The second gap of the optical superlattice −cos 2x − 3 cos 8x

An atom on the infinite line has H = −d²/dx² + V with V = −cos 2x − 3 cos 8x, of period π, in recoil units. Bound the gap between bands 2 and 3.

Bounds are rounded outwards (lower ones down, upper ones up). Percentages, and bounds on the gap for this V, come from the printed numbers.

V is even, so by Floquet theory gap n lies between the levels aₙ and bₙ that grow out of cos nx and sin nx. Here they are a₂ and b₂, of period π. Adding the amplitudes gives V ≥ v = −4.

a₂ is the second level among 1, cos 2x, cos 4x, …, where
V × 1 = −cos 2x − 3 cos 8x
V cos 2x = −0.5 − 0.5 cos 4x − 1.5 cos 6x − 1.5 cos 10x
V cos 4x = −0.5 cos 2x − 1.5 cos 4x − 0.5 cos 6x − 1.5 cos 12x
V cos 6x = −1.5 cos 2x − 0.5 cos 4x − 0.5 cos 8x − 1.5 cos 14x
V cos 8x = −1.5 − 0.5 cos 6x − 0.5 cos 10x − 1.5 cos 16x
Twice the mean of f(H − E)g, for f and g up to cos 8x, is the matrix

  [−2E, −1, 0, 0, −3]
  [−1, 4 − E, −0.5, −1.5, 0]
  [0, −0.5, 14.5 − E, −0.5, 0]
  [0, −1.5, −0.5, 36 − E, −0.5]
  [−3, 0, 0, −0.5, 64 − E]

At E = 4.026 its pivots in Gaussian elimination (exact in sign) are −8.05, 0.0982, 7.93, 0.706 and −12.9. As two are negative, min–max gives a₂ < 4.026. On the omitted waves H − E ≥ q² + v − E, where q ≥ 10 is the wave number. So the Schur complement is at least the matrix minus Σ uuᵀ/(q² + v − E), with u each wave's column of couplings. For the lower bound take E = 4.002:

omitted | u | denominator
cos 10x | (0, −1.5, 0, 0, −0.5) | 100 − 4 − 4.002 = 91.998
cos 12x | (0, 0, −1.5, 0, 0) | 144 − 4 − 4.002 = 135.998
cos 14x | (0, 0, 0, −1.5, 0) | 196 − 4 − 4.002 = 187.998
cos 16x | (0, 0, 0, 0, −1.5) | 256 − 4 − 4.002 = 247.998

The entries that change are
(2, 2): −0.002 − 2.25/91.998 ≈ −0.0264571
(2, 5): 0 − 0.75/91.998 ≈ −0.0081524
(3, 3): 10.498 − 2.25/135.998 ≈ 10.4814556
(4, 4): 31.998 − 2.25/187.998 ≈ 31.9860318
(5, 5): 59.998 − 0.25/91.998 − 2.25/247.998 ≈ 59.9862099

The pivots become −8.00, 0.0985, 7.94, 0.847 and 1.64. As only one is negative, a₂ ≥ 4.002.

b₂ is the lowest level among sin 2x, sin 4x, sin 6x, …, where
V sin 2x = −0.5 sin 4x + 1.5 sin 6x − 1.5 sin 10x
V sin 4x = −0.5 sin 2x + 1.5 sin 4x − 0.5 sin 6x − 1.5 sin 12x
V sin 6x = 1.5 sin 2x − 0.5 sin 4x − 0.5 sin 8x − 1.5 sin 14x
V sin 8x = −0.5 sin 6x − 0.5 sin 10x − 1.5 sin 16x
V sin 10x = −1.5 sin 2x − 0.5 sin 8x − 0.5 sin 12x − 1.5 sin 18x
Up to sin 10x the matrix is

  [4 − E, −0.5, 1.5, 0, −1.5]
  [−0.5, 17.5 − E, −0.5, 0, 0]
  [1.5, −0.5, 36 − E, −0.5, 0]
  [0, 0, −0.5, 64 − E, −0.5]
  [−1.5, 0, 0, −0.5, 100 − E]

At E = 3.89 its pivots are 0.110, 11.3, 8.13, 60.1 and −0.780. As one is negative, b₂ < 3.89. For the lower bound take E = 3.889:

omitted | u | denominator
sin 12x | (0, −1.5, 0, 0, −0.5) | 144 − 4 − 3.889 = 136.111
sin 14x | (0, 0, −1.5, 0, 0) | 196 − 4 − 3.889 = 188.111
sin 16x | (0, 0, 0, −1.5, 0) | 256 − 4 − 3.889 = 248.111
sin 18x | (0, 0, 0, 0, −1.5) | 324 − 4 − 3.889 = 316.111

The entries that change are
(2, 2): 13.611 − 2.25/136.111 ≈ 13.5945
(2, 5): 0 − 0.75/136.111 ≈ −0.0055
(3, 3): 32.111 − 2.25/188.111 ≈ 32.0990
(4, 4): 60.111 − 2.25/248.111 ≈ 60.1019
(5, 5): 96.111 − 0.25/136.111 − 2.25/316.111 ≈ 96.1020

The pivots become 0.111, 11.3, 8.38, 60.1 and 3.03. As none is negative, b₂ ≥ 3.889.

So 0.112 ≤ a₂ − b₂ ≤ 0.137. With other numbers of waves in each sector:

waves | b₂ | a₂ | uncertainty/gap | time
2 | [3.87, 3.99] | [3.98, 4.13] | 238% | 3 ms
3 | [3.888, 3.914] | [3.99, 4.10] | 120% | 2 ms
4 | [3.888, 3.914] | [4.001, 4.028] | 47% | 3 ms
5 | [3.889758, 3.889813] | [4.002, 4.026] | 21% | 3 ms
6 | [3.889759, 3.889787] | [4.003021, 4.003099] | 0.094% | 3 ms
7 | [3.8897597, 3.8897616] | [4.003022, 4.003052] | 0.028% | 3 ms
8 | [3.8897597, 3.8897616] | [4.0030234, 4.0030254] | 0.0034% | 3 ms
9 | [3.88975979, 3.88975980] | [4.0030234, 4.0030251] | 0.0015% | 2 ms
10 | [3.88975979, 3.88975980] | [4.00302343, 4.00302344] | 1.8×10⁻⁵% | 3 ms

The gap therefore lies in [0.11326363, 0.11326365]. Against a₂ ≈ 4.003023, the upper bound from five waves, 4.025664, is 0.022641 too high and the lower one, 4.002051, is 0.000972 too low. Using the smallest denominator throughout would leave it 0.001019 too low. Aronszajn's projection of V − v on the same waves leaves it 0.000725 too low.

Perturbatively, a₂ − b₂ is about twice the amplitude for scattering from wave number −2 to 2. Keeping only forward steps:
−2 → 0 → 2: (−0.5)×(−0.5)/4 ≈ 0.0625
Twice that is about 0.125, which is 1.10 times the true value.

Changing one amplitude:

amplitude of cos 8x | a₂ − b₂
3 | [0.131, 0.132]
0 | [0.121, 0.122]
−1.5 | [0.117, 0.118]
−3 | [0.113, 0.114]
−6 | [0.105, 0.106]
−9 | [0.0993, 0.0994]